An undecomino in the magnetic field B = 2

■ ■ · · ·
■ ■ ■ ■ ■
■ ■ ■ ■ ·

These unit squares have the origin at the picture's lower left corner. Bound the lowest eigenvalue λ₁ of the continuum (−i∇ − A)², with curl A = B and hard walls.

Bounds, including that on |A|, are rounded outwards (lower ones down, upper ones up). Percentages come from the printed bounds.

The flux is 2×11/2π = 3.50 quanta. Take A = B(−0.7y + 1, 0.3x − 0.5).

hull corner | A/B | squared
(0, 3) | (−1.1, −0.5) | 1.46
(0, 0) | (1, −0.5) | 1.25
(4, 0) | (1, 0.7) | 1.49
(5, 1) | (0.3, 1) | 1.09
(5, 2) | (−0.4, 1) | 1.16
(2, 3) | (−1.1, 0.1) | 1.22

So |A| ≤ 1.23B, and by the triangle inequality no √λₙ moves faster than 1.23 per unit of B. If the bound so carried for level n exceeds Ritz value n − 1, Lehmann–Goerisch restores tight lower bounds below n. Each step thus spends at least one level. At B = 0, where Lehmann–Goerisch starts the chain from Liu's bound on a higher level, 2.5314 ≤ λ₁ ≤ 2.5316. Each row carries one bound to the next field, checks it against the Ritz value below it, and encloses λ₁ there.

at the old B | new B | carried bound | Ritz | λ₁
λ₂₅ ≥ 37.00 | 0.02 | (√37.00 − 0.0246)² ≥ 36.70 | λ₂₄ ≤ 35.81 | 2.531 to 2.532
λ₂₄ ≥ 35.53 | 0.06 | (√35.53 − 0.0492)² ≥ 34.94 | λ₂₃ ≤ 34.25 | 2.531 to 2.533
λ₂₃ ≥ 34.02 | 0.14 | (√34.02 − 0.0984)² ≥ 32.88 | λ₂₂ ≤ 32.16 | 2.533 to 2.535
λ₂₂ ≥ 31.92 | 0.22 | (√31.92 − 0.0984)² ≥ 30.81 | λ₂₁ ≤ 30.33 | 2.537 to 2.538
λ₂₀ ≥ 29.54 | 0.26 | (√29.54 − 0.0492)² ≥ 29.00 | λ₁₉ ≤ 28.68 | 2.539 to 2.541
λ₁₉ ≥ 28.50 | 0.32 | (√28.50 − 0.0738)² ≥ 27.71 | λ₁₈ ≤ 27.40 | 2.544 to 2.545
λ₁₈ ≥ 27.25 | 0.44 | (√27.25 − 0.1476)² ≥ 25.73 | λ₁₇ ≤ 25.50 | 2.555 to 2.556
λ₁₇ ≥ 25.25 | 0.52 | (√25.25 − 0.0984)² ≥ 24.27 | λ₁₆ ≤ 24.01 | 2.565 to 2.566
λ₁₅ ≥ 23.40 | 0.58 | (√23.40 − 0.0738)² ≥ 22.69 | λ₁₄ ≤ 22.43 | 2.573 to 2.574
λ₁₄ ≥ 22.26 | 0.72 | (√22.26 − 0.1722)² ≥ 20.66 | λ₁₃ ≤ 20.54 | 2.595 to 2.596
λ₁₃ ≥ 20.47 | 0.8 | (√20.47 − 0.0984)² ≥ 19.58 | λ₁₂ ≤ 19.36 | 2.610 to 2.611
λ₁₂ ≥ 19.30 | 0.96 | (√19.30 − 0.1968)² ≥ 17.60 | λ₁₁ ≤ 17.50 | 2.645 to 2.646
λ₁₁ ≥ 17.45 | 1.1 | (√17.45 − 0.1722)² ≥ 16.04 | λ₁₀ ≤ 15.89 | 2.680 to 2.682
λ₁₀ ≥ 15.83 | 1.18 | (√15.83 − 0.0984)² ≥ 15.05 | λ₉ ≤ 14.88 | 2.703 to 2.704
λ₉ ≥ 14.85 | 1.36 | (√14.85 − 0.2214)² ≥ 13.19 | λ₈ ≤ 13.13 | 2.758 to 2.760
λ₈ ≥ 13.05 | 1.44 | (√13.05 − 0.0984)² ≥ 12.34 | λ₇ ≤ 12.25 | 2.785 to 2.787
λ₇ ≥ 12.22 | 1.62 | (√12.22 − 0.2214)² ≥ 10.72 | λ₆ ≤ 10.64 | 2.852 to 2.853
λ₆ ≥ 10.58 | 1.66 | (√10.58 − 0.0492)² ≥ 10.26 | λ₅ ≤ 10.13 | 2.867 to 2.869
λ₅ ≥ 10.06 | 1.94 | (√10.06 − 0.3444)² ≥ 7.993 | λ₄ ≤ 7.835 | 2.987 to 2.988
λ₄ ≥ 7.820 | 2 | (√7.820 − 0.0738)² ≥ 7.412 | λ₃ ≤ 5.892 | 3.01543 to 3.01566

After 20 steps with 1091 quintic functions (4.4 s), 3.01543 ≤ λ₁ ≤ 3.01566, a width of 0.047% of the magnetic shift, which is about 3.01566 − 2.5314 = 0.48426. Also 4.254 ≤ λ₂ ≤ 4.255 and 5.889 ≤ λ₃ ≤ 5.892. The Landau bound λ₁ ≥ B reaches 66% of λ₁, and the diamagnetic bound, which is the field-free 2.5314, reaches 84%. Uncertified, the field-free state has the position covariance C ≈ [0.495, −0.098; −0.098, 0.244], so its shift B² det C/tr C ≈ 0.602 in the best linear gauge is 1.24 times the true one.